12 repelling beads joined by 15 springs

Classical beads a to l move in a plane. Each of the springs ab, ai, al, bc, cd, cl, de, dk, ef, fg, fk, gh, gj, hi, ij has the energy r²/2, and each of the 66 pairs of beads adds −ln r, r being their distance. Springs can cross. Enclose the lowest energy E₀.

Bounds are rounded outwards (lower ones down, upper ones up), the best c down, and energies in other dimensions up. Unless stated otherwise, gaps come from the printed bounds.

For any w > 0, −ln r ≥ m(w) − wr²/2 with m = (1 + ln w)/2, and equality at w = 1/r². Giving each pair a weight w leaves Σ m(w) plus a quadratic form in the positions, with the matrix Ω = L − L(w), where L is the springs' graph Laplacian and L(w) that of the weights. So Ω ⪰ 0 proves E₀ ≥ Σ m(w).

Equal weights. The degrees are 3, 2, 3, 3, 2, 3, 3, 2, 3, 2, 2, 2, and det(λ − L) = λ(λ − 2)³(λ − 4)²(λ³ − 8λ² + 16λ − 6)². Its lowest nonzero root, 0.48586, must cover the eigenvalue 12w of L(w), so w = 0.04048 (rounded down) and E₀ ≥ −72.83.

Paths. There are 15, 18, 18, 15 pairs at graph distances D = 1, 2, 3, 4. Try w = c/D². By Cauchy–Schwarz a pair's r² is at most D times the sum of r² along a shortest path, so it loads each spring there by c/D, shared equally among such paths. The loads, divided by c, are
ai cd fg: 1 + 4/2 + 6/3 + 6/4 = 6.5
ab al bc cl de dk ef fk gh gj hi ij: 1 + 2/2 + 3/3 + (7/2)/4 = 3.875
Loads up to 1 keep Ω ⪰ 0, so c ≈ 0.1538. The unrounded c gives m ≈ −0.4359, −1.1290, −1.5345, −1.8222 and E₀ ≥ −81.82. Testing Ω directly allows c = 0.2574, for −64.84.

Free weights. E is convex in the Gram matrix of the beads, so its minimum in 11 dimensions is easy to find, and its unrounded distances give the best w, here rounded down.
pairs | D | r | w | m | r in 2D
ab al bc cl de dk ef fk gh gj hi ij | 1 | 1.812 | 0.304 | −0.0954 | 1.53–2.04
ai cd fg | 1 | 2.978 | 0.112 | −0.5946 | 2.99
ac df gi | 2 | 2.886 | 0.12 | −0.5601 | 3.01
ah aj bd bi ce ck dl eg fh fj gk il | 2 | 4.576 | 0.0477 | −1.0214 | 4.17–4.98
bl ek hj | 2 | 1.329 | 0.565 | 0.2145 | 1.07
ad ag cf ci dg fi | 3 | 5.078 | 0.0387 | −1.1260 | 5.20
be bh bj bk eh ej el hk hl jk jl kl | 3 | 6.004 | 0.0277 | −1.2932 | 5.03–6.89
ae ak bf bg ch cj dh dj ei fl gl ik | 4 | 6.169 | 0.0262 | −1.3210 | 5.70–6.74
af cg di | 4 | 5.864 | 0.029 | −1.2702 | 6.00
Ω has the diagonal 1.906, 0.568, 1.906, 1.906, 0.568, 1.906, 1.906, 0.568, 1.906, 0.568, 0.568, 0.568, and exact elimination finds only the positive pivots 1.91, 0.314, 0.545, 0.826, 0.194, 0.217, 0.140, 0.02, 0.01, 0.002, 0.001. So E₀ ≥ −58.16. Weights of 14 digits (0.01 s) give −58.10, and with the best of 150 descents in 2D,
−58.10 ≤ E₀ ≤ −57.38.

Relative to the spring energy, which the virial theorem fixes at 33, the gap is 47% with equal weights, 74% with paths, 23% with the best c and 2.2% with free weights. The relaxed optimum spans 5 dimensions (numerically), with Σx² = 61.0, 61.0, 0.884, 0.884, 0.884 along its principal axes. The trial has Σx² = 63.4, 63.4. Of the gap, from unrounded values, 1.5% is the quadratic form Ω, and the tangents lose 98.5%, led by the rows of ab (34.0%), be (20.6%) and bl (17.2%). The best energies found in 1D (−44.06) and in 3D (−58.08) obey the same bound.